Raising a lower bound with batches of operators: 5 electrons in 5 orbitals of ZnSi⁺ at 3.65 Å

ZnSi⁺, with its nuclei 3.65 Å apart along z. We keep 5 electrons in 5 localized ROHF/def2-TZVP orbitals of the doublet, and freeze the other 38. Filled in the mean field: 1 = s(Si), 2 = σ(Zn–Si). Half filled: 3 = px(Si). Empty: 4 = py(Si), 5 = σ*(Zn–Si).

Let a_p and b_p remove an up and a down electron from orbital p, and E_pq = a_p†a_q + b_p†b_q. Then H = Σ h_pq E_pq + ½ Σ (pq|rs) (E_pq E_rs − δ_qr E_ps) is defined by these rounded integrals, with h_pq = h_qp and (pq|rs) = (qp|rs) = (rs|pq). Any others are set to zero. That can drop small repulsion integrals, apart from their mean field, which we add to h. With that and the rounding, this H is only a model of the active space. Energies are in millihartree.
h11 = −1903, h22 = −1288, h33 = −1560, h44 = −1546, h55 = −1509, h12 = −47, h15 = 58, h25 = 136
(11|11) = 428, (11|22) = 179, (11|33) = 387, (11|44) = 381, (11|55) = 360, (22|22) = 298, (22|33) = 172, (22|44) = 171, (22|55) = 205, (33|33) = 386, (33|44) = 337, (33|55) = 320, (44|44) = 376, (44|55) = 316, (55|55) = 340
(12|12) = 9, (13|13) = 85, (14|14) = 82, (15|15) = 74, (23|23) = 3, (24|24) = 3, (25|25) = 41, (34|34) = 22, (35|35) = 20, (45|45) = 19
(11|15) = 2, (11|25) = −72, (22|12) = 9, (22|15) = −30, (22|25) = 39, (33|12) = 3, (33|15) = −4, (33|25) = −60, (44|12) = 2, (44|15) = −4, (44|25) = −59, (55|12) = 6, (55|15) = −6, (55|25) = −54
(12|15) = −25, (12|25) = −2, (13|35) = −3, (14|45) = −3, (15|25) = −2, (23|35) = −7, (24|45) = −7

E₀ is the lowest energy of this finite-basis H for 5 electrons with total spin 1/2. ⟨H⟩ is linear in the moments γ_pq = ⟨E_pq⟩ and Γ(pq|rs) = ⟨E_pq E_rs⟩ − δ_qr γ_ps, the spin-free one- and two-electron reduced density matrices (RDMs). As H is real, we can take the state to be real, with γ_pq = γ_qp and Γ(pq|rs) = Γ(rs|pq) = Γ(qp|sr). Minimizing ⟨H⟩ over all values of the moments that meet a chosen set of necessary conditions is a semidefinite program, and gives a lower bound (the variational 2-RDM method, or bootstrap).

Our operators are the excitations E_pq, the triplet excitations M_pq = √6 b_p†a_q, the singlet pairs S_pq = b_q a_p + b_p a_q, the triplet pairs T_pq = √6 a_q a_p, the hole pairs S† and T†, and c_p = √2 a_p and c†. The square roots only clear fractions. Averaging a state over all directions of its spin leaves γ and Γ unchanged, so we always do so, for trial states too. Then γ and Γ determine the averages of our operators' products, through ⟨a_p†a_q⟩ = γ_pq/2, ⟨a_p†b_r†b_s a_q⟩ = [2Γ(pq|rs) + Γ(ps|rq)]/6 and ⟨a_p†a_r†a_s a_q⟩ = [Γ(pq|rs) − Γ(ps|rq)]/6, and the same with a and b exchanged.

The N-representability conditions that we impose are:
- Sum rules, two for the number of electrons and one for the total spin: Σ γ_pp = 5, Σ_r Γ(pq|rr) = 4γ_pq and Σ Γ(pq|qp) = −4.
- The square O†O has ⟨O†O⟩ ≥ 0 for every real combination O of the operators in a chosen basis, so that their moment matrix ⟨A†B⟩ is positive semidefinite. It has a block for each type of operator, and the constant 1 counts as type E. Complete blocks give the P (S, T), Q (S†, T†) and G (E, M) conditions.

For a cubic operator O, the three-body terms cancel in the anticommutator {O†, O} = O†O + OO†, which we take as its square. So ⟨{O†, O}⟩ ≥ 0 is one more condition on the same moments (Erdahl). Cubic operators in the basis get blocks of their own, with entries ⟨{A†, B}⟩. The blocks Ec and Ma hold the products E_pq c_r (spin 1/2) and M_pq a_r (spin 3/2), and if complete they give the T2 condition. Sc and Ta hold S_pq c_r (spin 1/2) and T_pq a_r (spin 3/2), and give T1. Not all are independent, as S_pq c_r + S_qr c_p + S_rp c_q = 0.

This H is small enough to diagonalize, so we do that first. To make a trial state, we take the main kets of the exact lowest state, and optimize and round their amplitudes. This trial state, which we don't normalize, gives an upper bound. In its kets, pq creates the singlet pair a_p†b_q† + a_q†b_p†, pp creates a_p†b_p†, and a lone p creates a_p†.
ψ = 100|11 22 3⟩ − 13|22 44 3⟩ − 10|11 55 3⟩ − 10|22 55 3⟩ + 8|11 23 5⟩ − 2|12 55 3⟩ − |23 44 5⟩ + |44 55 3⟩
Its energy is U ≈ −5511.010, and its correlation energy, counted from its first ket, is 23. The orbitals hold 1.95, 1.97, 1.00, 0.03 and 0.05 electrons. By the gap we mean U minus the lower bound, and by a gain or loss a rise or fall of the lower bound. We also use E₀ to judge our progress and decide when to stop.

We start with every linear and quadratic operator in the basis. The bound is then −5518.94.

For a large molecule, one solve for each operator is too slow, so here we add batches of up to 7. A candidate is an operator or small group that would give its block a negative eigenvalue at the minimizer, and its square is that of the lowest eigenvector. In each round we shortlist up to 80 candidates, by cheap estimates that use ψ. Choices are made before rounding, and ties or very near ties are broken arbitrarily. Gains, losses and computed bounds follow from the rounded gaps, so a very small gain or loss shows as zero. Moments, matrix entries, weights and other diagnostics are each rounded from unrounded values, so they can disagree in the last digits, or show as zero when small. Numbers are computed in floating point unless they are called proved. Proved bounds are rounded outwards, and the windows between them come from the printed numbers, as do percentages. By the minimizer we mean the optimal moments, taken near their analytic centre if they aren't unique.

If a square averages to −v at the minimizer, forcing it up to zero should raise the bound by about kv²/2, where k is its stiffness. A new operator often gains more than that, since it allows other squares too. One extra solve gives the stiffness of every square: 1/k = gᵀ(∇²Φ)⁻¹g, where g is the gradient of that average with respect to the independent moments, and Φ = −μ Σ log det is the interior-point solver's barrier, summed over the blocks and scalar inequalities, at the central path's point with μ = gap/200.

Candidates can overlap, if they push the minimizer the same way. With C_ij = g_iᵀ(∇²Φ)⁻¹g_j, the overlap of two is C_ij/√(C_ii C_jj), and a batch's joint estimate is the maximum of w·v − wᵀCw/2 over weights w ≥ 0. We fill batches in several ways: by violation per operator, by estimate per operator, by whatever adds most to the joint estimate per operator, and by estimate within each of the two most promising blocks, if that gives a full batch that is new. To offset the factors √6, we divide the violations in blocks Ma and Ta by 1.5 before comparing them. We then solve again for each batch and keep the best. The gains of single candidates and pairs are shown only for comparison, and the pairs are mostly those with the lowest and highest overlaps.

The dual solution is a certificate: it writes ⟨H⟩ as the bound plus nonnegative terms, such as weighted squares. A term's slack is its value in ψ, so the slacks add up to the gap and show where the bound, or ψ, falls short. In a tight certificate, an operator's square can therefore have a large weight only if the operator nearly annihilates ψ. A certificate's split into squares isn't unique, so squares that we quote in different places can come from different splits.

Round 1. The gap is 7.93.
Terms with most slack, taking at most one from each block: the square of S11† + 0.18 S33† + 0.16 S44† + 0.15 S55† + … with weight 107 has 1.6; the square of M25 − 0.76 M11 + 0.72 M22 + 0.37 M12 + … with weight 12 has 1.3; the square of E13 − 0.17 E35 + 0.09 E31 + 0.08 E23 + … with weight 29 has 1.1.
The candidates in any of the batches:
add | lowest eigenvector of the enlarged matrix | eigenvalue −v | eigenvector's square in ψ | k | kv²/2 | gain
E45c2 | E45c2 | −0.048 | 0.052 | 120 | 0.14 | 0.16
M11a2, M11a5 | 0.9 M11a2 + 0.5 M11a5 | −0.022 | 0.0006 | 3000 | 0.73 | 0.76
M12a4, M21a4 | 0.9 M21a4 + 0.5 M12a4 | −0.068 | 0.041 | 200 | 0.46 | 0.61
M22a3 | M22a3 | −0.11 | 0.002 | 79 | 0.48 | 0.49
M22a4 | M22a4 | −0.11 | 0.039 | 77 | 0.47 | 0.47
M32a5 | M32a5 | −0.068 | 0.030 | 130 | 0.30 | 0.43
M42a5 | M42a5 | −0.055 | 0.078 | 130 | 0.20 | 0.26
S12c3, S13c5 | S13c5 − 0.1 S12c3 | −0.064 | 0.053 | 370 | 0.76 | 0.85
S13c4 | S13c4 | −0.040 | 0.020 | 680 | 0.54 | 0.62
S13c5 | S13c5 | −0.042 | 0.064 | 520 | 0.46 | 0.48
S14c5 | S14c5 | −0.044 | 0 | 540 | 0.52 | 0.51
S23c1, S35c1 | S35c1 − 0.2 S23c1 | −0.070 | 0.060 | 230 | 0.56 | 0.21
S25c4, S45c2 | 0.8 S45c2 − 0.5 S25c4 | −0.10 | 0.018 | 69 | 0.35 | 0.30
S34c1 | S34c1 | −0.041 | 0.020 | 570 | 0.48 | 0.17
S45c1 | S45c1 | −0.059 | 0 | 130 | 0.23 | 0.18
T23a4 | T23a4 | −0.073 | 0.078 | 140 | 0.37 | 0.37
Some pairs of them:
one | other | overlap | gain from both
E45c2 | S45c1 | 0.72 | 0.18
M32a5 | S12c3, S13c5 | −0.09 | 1.29
M42a5 | S45c1 | −0.34 | 0.61
S25c4, S45c2 | S45c1 | 0.67 | 0.31
The batches:
filled by | candidates | sum of estimates | joint estimate | gain
most violated | M22a3; M22a4; S45c1; S25c4, S45c2; T23a4; E45c2 | 2.04 | 1.2 | 1.12
highest estimates | S13c4; S14c5; M22a3; S34c1; S13c5; M22a4; T23a4 | 3.32 | 3.2 | 2.57
best joint estimate | S13c4; M22a4; M22a3; S14c5; S12c3, S13c5; M42a5 | 2.97 | 3.6 | 2.61
block Sc only | S13c4; S14c5; S34c1; S13c5; S23c1, S35c1; S45c1 | 2.79 | 2.4 | 2.77
block Ma only | M22a3; M22a4; M11a2, M11a5; M32a5; M12a4, M21a4 | 2.44 | 2.1 | 1.75
We keep S13c4, S13c5, S14c5, S23c1, S34c1, S35c1 and S45c1.

Round 2. The gap is 5.16.
Terms with most slack: the square of S13c5 − 0.36 S35c1 + 0.09 S23c1 with weight 14 has 1.1; the square of S11† + 0.17 S33† + 0.15 S44† + 0.13 S55† + … with weight 113 has 0.9.
The candidates in any of the batches:
add | eigenvector | −v | in ψ | k | kv²/2 | gain
E11c3, E13c1 | 0.9 E13c1 + 0.4 E11c3 | −0.028 | 0.0009 | 3600 | 1.4 | 1.10
M22a3 | M22a3 | −0.039 | 0.0023 | 42 | 0.03 | 0.03
M22a4 | M22a4 | −0.028 | 0.039 | 37 | 0.01 | 0.03
S11c3 | 0.8 S13c5 − 0.5 S35c1 + 0.1 S23c1 − 0.08 S11c3 | −0.017 | 0.10 | 460 | 0.07 | 0.12
S12c3 | S13c5 − 0.2 S35c1 − 0.1 S12c3 + … | −0.011 | 0.062 | 1500 | 0.09 | 0.11
S12c4 | 0.8 S14c5 − 0.5 S45c1 − 0.2 S12c4 | −0.023 | 0.0001 | 510 | 0.13 | 0.19
S13c2 | S13c5 − 0.2 S35c1 + 0.1 S23c1 + 0.1 S13c2 | −0.011 | 0.060 | 1600 | 0.10 | 0.11
S24c1 | 0.8 S45c1 − 0.6 S14c5 − 0.2 S24c1 | −0.031 | <0.0001 | 140 | 0.07 | 0.14
S25c1, S44c1, S55c1 | 0.6 S44c1 + 0.6 S25c1 − 0.5 S55c1 | −0.072 | 0.0068 | 110 | 0.29 | 0.24
S25c1, S55c1 | 0.9 S25c1 − 0.4 S55c1 | −0.042 | 0.022 | 160 | 0.14 | 0.12
S45c2 | 0.7 S14c5 + 0.5 S45c2 − 0.5 S45c1 | −0.014 | 0.0036 | 160 | 0.02 | 0.02
Some pairs of them:
one | other | overlap | gain from both
M22a3 | M22a4 | −0.61 | 0.14
S12c3 | S13c2 | 1.00 | 0.11
S12c4 | S24c1 | 0.66 | 0.21
The batches:
filled by | candidates | sum of estimates | joint estimate | gain
most violated | S24c1; M22a3; S25c1, S44c1, S55c1; S12c4; M22a4 | 0.53 | 0.51 | 0.54
highest estimates | E11c3, E13c1; S12c4; S13c2; S12c3; S25c1, S55c1 | 1.86 | 1.5 | 1.33
best joint estimate | E11c3, E13c1; S11c3; S25c1, S44c1, S55c1; S45c2 | 1.78 | 2.3 | 1.55
block Sc only | S12c4; S13c2; S12c3; S25c1, S44c1, S55c1; S11c3 | 0.68 | 0.64 | 0.80
We keep E11c3, E13c1, S11c3, S25c1, S44c1, S45c2 and S55c1. To see why E13c1 and E11c3 go together, note that E13c1|11 22 3⟩ = −0.5 E11c3|11 22 3⟩. So this ket of ψ is annihilated by E13c1 + 0.5 E11c3. Its square averages to 0.001 in ψ, against 1.9 for E13c1 alone. The new certificate has E11c3 in the square of E13c1 + 0.5 E11c3, with weight 45.

Round 3. The gap is 3.61.
Slack in each block or other part of the certificate, leaving out any that rounds to zero: E 0.66, M 0.60, S 0.35, S† 0.71, T† 0.02, Ec 0.05, Sc 1.22.
The candidates in any of the batches:
add | eigenvector | −v | in ψ | k | kv²/2 | gain
E13c2 | 0.9 E13c1 + 0.4 E11c3 − 0.08 E13c2 | −0.00064 | 0.0014 | 24000 | <0.01 | 0.01
E13c5 | 0.9 E13c1 + 0.4 E11c3 − 0.02 E13c5 | −0.0010 | 0.0017 | 52000 | 0.03 | 0.03
E15c2, E51c2 | E15c2 + 0.1 E51c2 | −0.0084 | 0.015 | 330 | 0.01 | 0.01
E15c3 | 0.9 E13c1 + 0.4 E11c3 − 0.03 E15c3 | −0.0031 | 0.0034 | 18000 | 0.09 | 0.11
E51c3 | 0.9 E13c1 + 0.4 E11c3 + 0.07 E51c3 | −0.0058 | 0.0094 | 6400 | 0.11 | 0.15
E53c1 | 0.9 E13c1 + 0.4 E11c3 − 0.1 E53c1 | −0.015 | 0.022 | 1100 | 0.12 | 0.22
S11c5, S22c5, S33c5, S44c5 | 0.7 S22c5 − 0.6 S11c5 − 0.2 S44c1 + 0.2 S55c1 + … | −0.074 | 0.020 | 130 | 0.36 | 0.39
S11c5, S22c5, S44c5 | 0.8 S22c5 − 0.5 S11c5 − 0.3 S44c1 + 0.2 S55c1 + … | −0.053 | 0.020 | 110 | 0.15 | 0.23
S12c4 | 0.8 S14c5 − 0.5 S45c1 − 0.2 S45c2 − 0.2 S12c4 | −0.019 | 0.0006 | 450 | 0.08 | 0.09
S22c1 | 0.8 S44c1 − 0.5 S55c1 − 0.4 S25c1 − 0.08 S22c1 | −0.026 | 0.0057 | 160 | 0.05 | 0.05
S24c1 | 0.8 S45c1 − 0.6 S14c5 − 0.2 S24c1 − 0.2 S45c2 | −0.025 | 0.0004 | 180 | 0.06 | 0.07
S33c1 | 0.9 S33c1 − 0.3 S44c1 + 0.1 S25c1 − 0.08 S55c1 | −0.067 | 0.014 | 42 | 0.09 | 0.19
Some pairs of them:
one | other | overlap | gain from both
E13c2 | E13c5 | 0.45 | 0.04
E15c3 | E51c3 | 0.95 | 0.17
E51c3 | E53c1 | 0.92 | 0.22
S22c1 | S33c1 | −0.32 | 0.27
The batches:
filled by | candidates | sum of estimates | joint estimate | gain
most violated | S33c1; S22c1; S24c1; S12c4; S11c5, S22c5, S44c5 | 0.43 | 0.35 | 0.56
highest estimates | E53c1; E51c3; S33c1; S11c5, S22c5, S33c5, S44c5 | 0.68 | 0.55 | 0.81
best joint estimate | E53c1; S33c1; S22c1; S12c4; S11c5, S22c5, S44c5 | 0.49 | 0.48 | 0.79
block Sc only | S33c1; S11c5, S22c5, S33c5, S44c5; S12c4; S22c1 | 0.58 | 0.47 | 0.68
block Ec only | E53c1; E51c3; E15c3; E13c5; E15c2, E51c2; E13c2 | 0.36 | 0.13 | 0.24
We keep E51c3, E53c1, S11c5, S22c5, S33c1, S33c5 and S44c5. The new certificate has E51c3 in the square of E13c1 + 0.5 E11c3 − 0.03 E53c1 + 0.006 E51c3, with weight 48.

Round 4. The gap is 2.801.
Terms with most slack: the square of S11† + 0.15 S33† + 0.14 S44† + 0.13 S55† + … with weight 123 has 0.6; the square of S34c1 + 0.73 S13c4 with weight 32 has 0.5.
The candidates in any of the batches:
add | eigenvector | −v | in ψ | k | kv²/2 | gain
E11c5, E15c1 | 0.9 E15c1 + 0.4 E11c5 | −0.0082 | 0.00092 | 2200 | 0.074 | 0.078
E14c2, E21c4, E24c1, E41c2 | 0.7 E21c4 + 0.5 E14c2 + 0.5 E24c1 + 0.06 E41c2 | −0.013 | 0.010 | 1200 | 0.10 | 0.110
E23c1 | 0.9 E13c1 + 0.4 E11c3 + 0.2 E23c1 − 0.06 E53c1 + … | −0.0043 | 0.0056 | 2500 | 0.023 | 0.036
M11a2, M12a5, M51a2 | 0.8 M11a2 + 0.6 M12a5 + 0.07 M51a2 | −0.0079 | 0.0072 | 530 | 0.017 | 0.024
M22a3 | M22a3 | −0.011 | 0.0023 | 51 | 0.003 | 0.003
M22a4 | M22a4 | −0.017 | 0.039 | 45 | 0.007 | 0.005
S11c2 | 0.6 S11c5 − 0.6 S22c5 + 0.4 S33c1 + 0.03 S11c2 + … | −0.0050 | 0.024 | 790 | 0.010 | 0.026
S12c4 | 0.8 S14c5 − 0.5 S45c1 − 0.2 S45c2 − 0.2 S12c4 | −0.012 | 0.0003 | 530 | 0.038 | 0.058
S22c1 | 0.7 S44c1 − 0.6 S55c1 + 0.2 S11c5 − 0.07 S22c1 + … | −0.016 | 0.0043 | 190 | 0.024 | 0.050
S24c5 | 0.9 S45c2 + 0.4 S45c1 + 0.3 S24c5 + 0.09 S14c5 | −0.0069 | 0.0079 | 490 | 0.012 | 0.011
S25c3, S55c3 | 0.9 S35c1 + 0.5 S25c3 − 0.1 S23c1 − 0.05 S55c3 + … | −0.011 | 0.044 | 460 | 0.028 | 0.043
S25c4 | 0.8 S45c2 − 0.4 S25c4 + 0.3 S45c1 + 0.1 S14c5 | −0.012 | 0.015 | 130 | 0.009 | 0.011
S33c2 | 0.5 S11c5 + 0.5 S33c1 − 0.5 S22c5 − 0.3 S33c2 + … | −0.011 | 0.026 | 170 | 0.010 | 0.024
S35c2 | 0.9 S35c1 − 0.5 S35c2 + 0.1 S13c5 − 0.1 S23c1 + … | −0.0074 | 0.036 | 550 | 0.015 | 0.030
S44c2 | 0.5 S44c1 − 0.5 S33c1 − 0.4 S11c5 + 0.2 S44c2 + … | −0.0082 | 0.034 | 390 | 0.013 | 0.033
Some pairs of them:
one | other | overlap | gain from both
M22a3 | M22a4 | −0.51 | 0.022
M22a4 | S25c4 | 0.74 | 0.011
S12c4 | S25c4 | 0.22 | 0.071
S24c5 | S25c4 | 0.99 | 0.011
The batches:
filled by | candidates | sum of estimates | joint estimate | gain
most violated | S22c1; S25c4; S12c4; M22a4; S33c2; S44c2; M22a3 | 0.104 | 0.087 | 0.211
highest estimates | S12c4; E11c5, E15c1; E14c2, E21c4, E24c1, E41c2 | 0.212 | 0.19 | 0.234
best joint estimate | S12c4; E11c5, E15c1; S11c2; M11a2, M12a5, M51a2 | 0.139 | 0.21 | 0.255
block Ec only | E11c5, E15c1; E14c2, E21c4, E24c1, E41c2; E23c1 | 0.197 | 0.18 | 0.249
block Sc only | S12c4; S22c1; S35c2; S25c3, S55c3; S44c2; S24c5 | 0.130 | 0.094 | 0.228
We keep E11c5, E15c1, M11a2, M12a5, M51a2, S11c2 and S12c4. Note that (E15c1)†|11 22 3⟩ = −0.5 (E11c5)†|11 22 3⟩. So this ket of ψ is annihilated by the adjoint of E15c1 + 0.5 E11c5. Its square averages to 0.001 in ψ, against 1.9 for E15c1 alone. The new certificate has E11c5 in the square of E15c1 + 0.5 E11c5, with weight 22.

Round 5. The gap is 2.546.
The candidates in any of the batches:
add | eigenvector | −v | in ψ | k | kv²/2 | gain
E11c4, E14c1 | 0.9 E14c1 + 0.4 E11c4 | −0.017 | 0.0009 | 2400 | 0.35 | 0.331
E21c3 | 0.9 E13c1 + 0.4 E11c3 − 0.1 E21c3 − 0.04 E53c1 + … | −0.00091 | 0.0036 | 14000 | 0.006 | 0.015
E23c1 | 0.9 E13c1 + 0.4 E11c3 + 0.1 E23c1 − 0.05 E53c1 + … | −0.0012 | 0.0037 | 6100 | 0.004 | 0.011
E43c4 | 0.9 E13c1 + 0.4 E11c3 − 0.025 E43c4 + … | −0.00031 | 0.0024 | 210000 | 0.010 | 0.017
E51c2 | 0.9 E15c1 + 0.4 E11c5 + 0.021 E51c2 | −0.0017 | 0.00048 | 33000 | 0.048 | 0.046
E52c1 | 0.9 E15c1 + 0.4 E11c5 − 0.021 E52c1 | −0.0017 | 0.00047 | 33000 | 0.048 | 0.046
M11a5 | 0.6 M11a2 + 0.5 M11a5 + 0.5 M12a5 + 0.08 M51a2 | −0.0068 | 0.0069 | 1600 | 0.037 | 0.073
M22a4 | M22a4 | −0.029 | 0.039 | 54 | 0.023 | 0.023
S11c4 | 0.9 S14c5 − 0.4 S45c1 + 0.3 S45c2 − 0.06 S11c4 + … | −0.0037 | 0.00068 | 1300 | 0.009 | 0.021
S22c1, S55c2 | 0.8 S55c2 − 0.4 S44c1 + 0.3 S55c1 + 0.2 S25c1 + … | −0.031 | 0.0050 | 110 | 0.053 | 0.076
S24c5 | 0.9 S45c2 + 0.3 S24c5 + 0.03 S12c4 + … | −0.0052 | 0.0083 | 380 | 0.005 | 0.005
S25c3, S35c2 | 0.8 S35c1 − 0.5 S35c2 + 0.3 S25c3 − 0.1 S23c1 + … | −0.0074 | 0.039 | 220 | 0.006 | 0.015
S25c3, S55c3 | 0.9 S35c1 + 0.4 S25c3 − 0.1 S23c1 − 0.08 S13c5 + … | −0.0058 | 0.050 | 670 | 0.011 | 0.020
S25c4 | 0.9 S45c2 − 0.5 S25c4 + 0.05 S12c4 + … | −0.011 | 0.017 | 85 | 0.005 | 0.005
S25c4, S55c4 | 0.8 S45c2 − 0.6 S25c4 + 0.1 S14c5 − 0.07 S45c1 + … | −0.022 | 0.0059 | 89 | 0.022 | 0.040
S55c2 | 0.9 S55c2 + 0.2 S25c1 − 0.2 S11c5 − 0.1 S55c1 + … | −0.0094 | 0.0043 | 120 | 0.005 | 0.008
Some pairs of them:
one | other | overlap | gain from both
E11c4, E14c1 | S55c2 | −0.49 | 0.393
E51c2 | E52c1 | 1.00 | 0.059
M11a5 | S25c3, S35c2 | −0.27 | 0.109
S24c5 | S25c4 | 1.00 | 0.005
The batches:
filled by | candidates | sum of estimates | joint estimate | gain
most violated | M22a4; S22c1, S55c2; S25c4; E11c4, E14c1; S24c5 | 0.436 | 0.62 | 0.512
highest estimates | E11c4, E14c1; E51c2; E52c1; M11a5; S22c1, S55c2 | 0.536 | 0.78 | 0.661
best joint estimate | E11c4, E14c1; S55c2; E51c2; M11a5; S25c3, S35c2 | 0.446 | 0.87 | 0.667
block Ec only | E11c4, E14c1; E51c2; E52c1; E43c4; E21c3; E23c1 | 0.466 | 0.47 | 0.474
block Sc only | S22c1, S55c2; S25c4, S55c4; S11c4; S25c3, S55c3 | 0.095 | 0.11 | 0.185
We keep E11c4, E14c1, E51c2, M11a5, S25c3, S35c2 and S55c2. Note that (E14c1)†|11 22 3⟩ = −0.5 (E11c4)†|11 22 3⟩. So this ket of ψ is annihilated by the adjoint of E14c1 + 0.5 E11c4. Its square averages to 0.001 in ψ, against 1.9 for E14c1 alone. The new certificate has E11c4 in the square of E14c1 + 0.5 E11c4, with weight 31.

Round 6. The gap is 1.879.
The candidates in any of the batches:
add | eigenvector | −v | in ψ | k | kv²/2 | gain
E52c1 | 0.9 E15c1 + 0.4 E11c5 − 0.013 E52c1 + … | −0.00046 | 0.00018 | 200000 | 0.021 | 0.021
M21a5 | 0.6 M11a5 + 0.6 M11a2 + 0.5 M12a5 − 0.07 M21a5 + … | −0.00048 | 0.0064 | 23000 | 0.003 | 0.008
M22a3 | M22a3 | −0.012 | 0.0023 | 100 | 0.007 | 0.005
M22a3, M43a4 | M22a3 − 0.2 M43a4 | −0.022 | 0.0022 | 150 | 0.036 | 0.035
M22a5 | 0.6 M11a2 + 0.6 M11a5 + 0.5 M12a5 − 0.2 M22a5 + … | −0.0027 | 0.0081 | 6600 | 0.024 | 0.046
M31a3 | 0.6 M11a5 + 0.6 M11a2 + 0.5 M12a5 + 0.02 M31a3 + … | −0.0010 | 0.0069 | 17000 | 0.009 | 0.017
M42a4 | 0.6 M11a2 + 0.6 M12a5 + 0.5 M11a5 + 0.07 M42a4 + … | −0.0012 | 0.0071 | 7300 | 0.005 | 0.014
M52a5 | 0.6 M11a2 + 0.5 M12a5 + 0.5 M11a5 + 0.2 M52a5 + … | −0.0022 | 0.0083 | 6600 | 0.016 | 0.032
S12c5 | 0.7 S55c2 + 0.6 S12c5 − 0.2 S11c5 + 0.2 S33c1 + … | −0.0045 | 0.0082 | 440 | 0.004 | 0.007
S22c1 | 0.6 S55c2 − 0.5 S44c1 + 0.4 S55c1 + 0.08 S22c1 + … | −0.026 | 0.0025 | 170 | 0.057 | 0.060
S24c5 | 0.9 S45c2 − 0.4 S45c1 + 0.3 S24c5 + 0.05 S12c4 + … | −0.0046 | 0.0072 | 810 | 0.009 | 0.014
S25c4, S55c4 | 0.7 S45c2 − 0.6 S25c4 − 0.3 S45c1 + 0.05 S55c4 + … | −0.022 | 0.0059 | 130 | 0.031 | 0.046
S33c2 | 0.8 S33c1 − 0.4 S44c1 + 0.3 S33c2 + 0.1 S55c1 + … | −0.0087 | 0.0050 | 140 | 0.005 | 0.006
S44c2 | 0.5 S44c1 − 0.4 S22c5 + 0.4 S11c5 − 0.3 S44c2 + … | −0.0075 | 0.031 | 220 | 0.006 | 0.010
Some pairs of them:
one | other | overlap | gain from both
M21a5 | M31a3 | 0.66 | 0.019
M22a3 | S24c5 | −0.49 | 0.034
M22a3 | S25c4, S55c4 | −0.50 | 0.074
S24c5 | S25c4, S55c4 | 0.91 | 0.046
The batches:
filled by | candidates | sum of estimates | joint estimate | gain
most violated | S22c1; S25c4, S55c4; S33c2; M22a3; S44c2; S24c5 | 0.115 | 0.12 | 0.152
highest estimates | S22c1; M22a5; E52c1; M22a3, M43a4; S25c4, S55c4 | 0.169 | 0.16 | 0.193
best joint estimate | S22c1; E52c1; M52a5; S25c4, S55c4; M22a3; M22a5 | 0.156 | 0.16 | 0.200
block Sc only | S22c1; S25c4, S55c4; S24c5; S44c2; S33c2; S12c5 | 0.112 | 0.10 | 0.138
block Ma only | M22a5; M22a3, M43a4; M52a5; M31a3; M42a4; M21a5 | 0.093 | 0.066 | 0.146
We keep E52c1, M22a3, M22a5, M52a5, S22c1, S25c4 and S55c4.

Round 7. The gap is 1.679.
Terms with most slack: the square of S11† + 0.15 S33† + 0.14 S44† + 0.12 S55† + … with weight 133 has 0.47; the square of M25 − 0.32 M11 + 0.28 M15 + 0.24 M22 + … with weight 25 has 0.21.
The candidates in any of the batches:
add | eigenvector | −v | in ψ | k | kv²/2 | gain
E23c5, E52c3, E53c5, E55c3 | 0.9 E53c5 + 0.4 E55c3 − 0.07 E52c3 − 0.05 E23c5 + … | −0.015 | 0.0036 | 310 | 0.035 | 0.058
E25c1 | 0.9 E15c1 + 0.4 E11c5 − 0.06 E25c1 + … | −0.00035 | 0.00050 | 68000 | 0.004 | 0.010
E41c2 | 0.9 E14c1 + 0.4 E11c4 + 0.011 E41c2 | −0.00043 | 0.0014 | 110000 | 0.010 | 0.016
E42c1 | 0.9 E14c1 + 0.4 E11c4 − 0.011 E42c1 | −0.00043 | 0.0014 | 110000 | 0.010 | 0.016
M21a5 | 0.7 M11a5 + 0.6 M11a2 + 0.4 M12a5 − 0.09 M21a5 + … | −0.00060 | 0.0074 | 14000 | 0.003 | 0.008
M31a3 | 0.6 M11a2 + 0.5 M12a5 + 0.5 M11a5 + 0.014 M31a3 + … | −0.00053 | 0.0079 | 29000 | 0.004 | 0.010
M32a3 | 0.7 M22a5 − 0.6 M11a5 − 0.3 M11a2 + 0.08 M32a3 + … | −0.0036 | 0.011 | 1100 | 0.007 | 0.022
M33a5 | M52a5 + 0.2 M11a2 + 0.1 M11a5 + 0.1 M33a5 + … | −0.010 | 0.016 | 280 | 0.014 | 0.033
M43a4, M52a3, M53a5 | 0.9 M22a3 − 0.4 M53a5 − 0.1 M43a4 + 0.05 M52a3 | −0.011 | 0.0046 | 650 | 0.039 | 0.061
S22c4 | 0.7 S25c4 − 0.5 S45c2 + 0.3 S45c1 + 0.2 S22c4 + … | −0.011 | 0.0065 | 110 | 0.007 | 0.035
S33c2 | 0.5 S33c1 − 0.4 S44c1 + 0.4 S33c2 + 0.4 S22c5 + … | −0.0065 | 0.0047 | 190 | 0.004 | 0.017
S34c2 | S34c1 + 0.1 S34c2 − 0.03 S13c4 | −0.00088 | 0.019 | 5100 | 0.002 | 0.006
S44c2 | 0.6 S55c2 − 0.4 S44c1 + 0.4 S55c1 + 0.2 S44c2 + … | −0.0031 | 0.010 | 570 | 0.003 | 0.010
Some pairs of them:
one | other | overlap | gain from both
E25c1 | S44c2 | 0.13 | 0.020
E41c2 | E42c1 | 1.00 | 0.020
M21a5 | M31a3 | 0.47 | 0.013
M33a5 | S44c2 | −0.30 | 0.053
The batches:
filled by | candidates | sum of estimates | joint estimate | gain
most violated | S22c4; M33a5; S33c2; E23c5, E52c3, E53c5, E55c3 | 0.060 | 0.043 | 0.106
highest estimates | M43a4, M52a3, M53a5; M33a5; E41c2; E42c1; S22c4 | 0.080 | 0.051 | 0.125
best joint estimate | M43a4, M52a3, M53a5; E41c2; S44c2; M33a5; S34c2 | 0.068 | 0.061 | 0.112
block Ma only | M43a4, M52a3, M53a5; M33a5; M32a3; M31a3; M21a5 | 0.067 | 0.049 | 0.117
block Ec only | E41c2; E42c1; E23c5, E52c3, E53c5, E55c3; E25c1 | 0.059 | 0.043 | 0.071
We keep E41c2, E42c1, M33a5, M43a4, M52a3, M53a5 and S22c4.

Round 8. The gap is 1.554.
The candidates in any of the batches:
add | eigenvector | −v | in ψ | k | kv²/2 | gain
E11c2, E12c1, E55c1 | 0.8 E12c1 − 0.4 E15c1 + 0.4 E11c2 − 0.2 E11c5 + … | −0.0043 | 0.00047 | 3800 | 0.035 | 0.046
E23c5, E52c3, E53c5, E55c3 | 0.9 E53c5 + 0.4 E55c3 − 0.07 E52c3 − 0.04 E23c5 + … | −0.010 | 0.0038 | 320 | 0.016 | 0.021
E51c5 | 0.9 E15c1 + 0.4 E11c5 − 0.07 E51c5 + … | −0.00040 | 0.00047 | 80000 | 0.006 | 0.011
E52c3, E53c5, E55c3 | 0.9 E53c5 + 0.4 E55c3 − 0.07 E52c3 − 0.04 E13c1 + … | −0.0065 | 0.0092 | 380 | 0.008 | 0.012
M21a5, M32a3, M42a4 | 0.6 M22a5 − 0.6 M11a5 − 0.3 M52a5 + 0.2 M12a5 + … | −0.0086 | 0.014 | 780 | 0.029 | 0.040
M23a5 | 0.8 M22a3 − 0.6 M53a5 − 0.1 M43a4 − 0.04 M23a5 + … | −0.0018 | 0.0022 | 1200 | 0.002 | 0.008
M31a3 | 0.6 M11a2 + 0.6 M11a5 + 0.4 M12a5 + 0.013 M31a3 + … | −0.00040 | 0.0060 | 30000 | 0.002 | 0.007
M32a3 | 0.7 M11a5 − 0.5 M22a5 + 0.5 M52a5 − 0.07 M32a3 + … | −0.0040 | 0.010 | 1000 | 0.008 | 0.020
M44a5 | M52a5 + 0.2 M22a5 + 0.1 M44a5 + 0.1 M33a5 + … | −0.0050 | 0.016 | 310 | 0.004 | 0.004
M51a5 | 0.7 M11a5 + 0.6 M11a2 + 0.3 M12a5 − 0.2 M51a5 + … | −0.0012 | 0.0050 | 8000 | 0.006 | 0.015
S14c2 | 0.6 S45c1 + 0.5 S25c4 − 0.5 S45c2 + 0.2 S14c2 + … | −0.0060 | 0.0025 | 490 | 0.009 | 0.021
S22c3 | 0.8 S35c2 − 0.6 S35c1 − 0.09 S25c3 + 0.04 S22c3 + … | −0.0027 | 0.029 | 630 | 0.002 | 0.006
S24c1 | 0.6 S45c1 + 0.5 S25c4 − 0.5 S45c2 − 0.2 S24c1 + … | −0.0060 | 0.0025 | 520 | 0.009 | 0.021
S33c2 | 0.6 S33c1 − 0.5 S44c1 + 0.4 S33c2 + 0.4 S55c1 + … | −0.0071 | 0.0033 | 180 | 0.005 | 0.010
S44c2 | 0.7 S55c2 − 0.4 S44c1 + 0.4 S55c1 + 0.2 S44c2 + … | −0.0039 | 0.010 | 650 | 0.005 | 0.013
Some pairs of them:
one | other | overlap | gain from both
E52c3, E53c5, E55c3 | S22c3 | 0.60 | 0.016
M44a5 | S24c1 | −0.18 | 0.028
S14c2 | S24c1 | 1.00 | 0.021
S22c3 | S44c2 | −0.28 | 0.024
The batches:
filled by | candidates | sum of estimates | joint estimate | gain
most violated | S33c2; S14c2; S24c1; S44c2; M44a5; S22c3; M32a3 | 0.042 | 0.031 | 0.071
highest estimates | E11c2, E12c1, E55c1; M21a5, M32a3, M42a4; S24c1 | 0.073 | 0.047 | 0.071
best joint estimate | E11c2, E12c1, E55c1; E23c5, E52c3, E53c5, E55c3 | 0.051 | 0.063 | 0.078
block Ec only | E11c2, E12c1, E55c1; E51c5; E52c3, E53c5, E55c3 | 0.049 | 0.056 | 0.068
block Ma only | M21a5, M32a3, M42a4; M51a5; M44a5; M31a3; M23a5 | 0.043 | 0.030 | 0.082
We keep M21a5, M23a5, M31a3, M32a3, M42a4, M44a5 and M51a5.

With 56 operators added, the bound is −5512.482 and the gap is 1.472. We stop here to keep the program small.

To judge what completing one block would gain, we can add up kv²/2 over the negative eigenvectors that it would have at the last minimizer:
block | lowest eigenvalue | Σ kv²/2 | gain
Ec | −0.013 | 0.33 | 0.811
Ma | −0.011 | 0.020 | 0.063
Sc | −0.010 | 0.023 | 0.056
Ta | −0.0042 | 0.001 | 0.002
Completing every cubic block would leave a gap of 0.595.

The sum-of-squares certificate for the conditions that we chose, rounded to rational numbers and verified in exact arithmetic, proves E₀ ≥ −5512.483. These are some of its main squares:
weight | operator | slack
137 | S11† + 0.14 S33† + 0.14 S44† + 0.11 S55† + … | 0.47
35 | E13c1 + 0.5 E11c3 + … | 0.05
32 | E15c1 + 0.5 E11c5 + … | 0.01
31 | E14c1 + 0.5 E11c4 + … | 0.05
14 | M11a2 + 0.67 M11a5 + 0.57 M12a5 + 0.37 M52a5 + … | 0.14
2.7 | S22c5 − 0.89 S11c5 − 0.26 S44c1 + 0.22 S55c1 + … | 0.08
Since S22c5 takes an electron from the nearly empty σ*(Zn–Si), and its adjoint puts an electron into the nearly full σ(Zn–Si), both nearly annihilate ψ, and its square averages to only 0.076 there.

With the trial state, we have proved −5512.483 ≤ E₀ ≤ −5511.010, a window of 1.473, or 6.4% of ψ's correlation energy. Our earlier diagonalization gave E₀ ≈ −5511.186, so the lower bound is off by 1.297 and the upper by 0.176.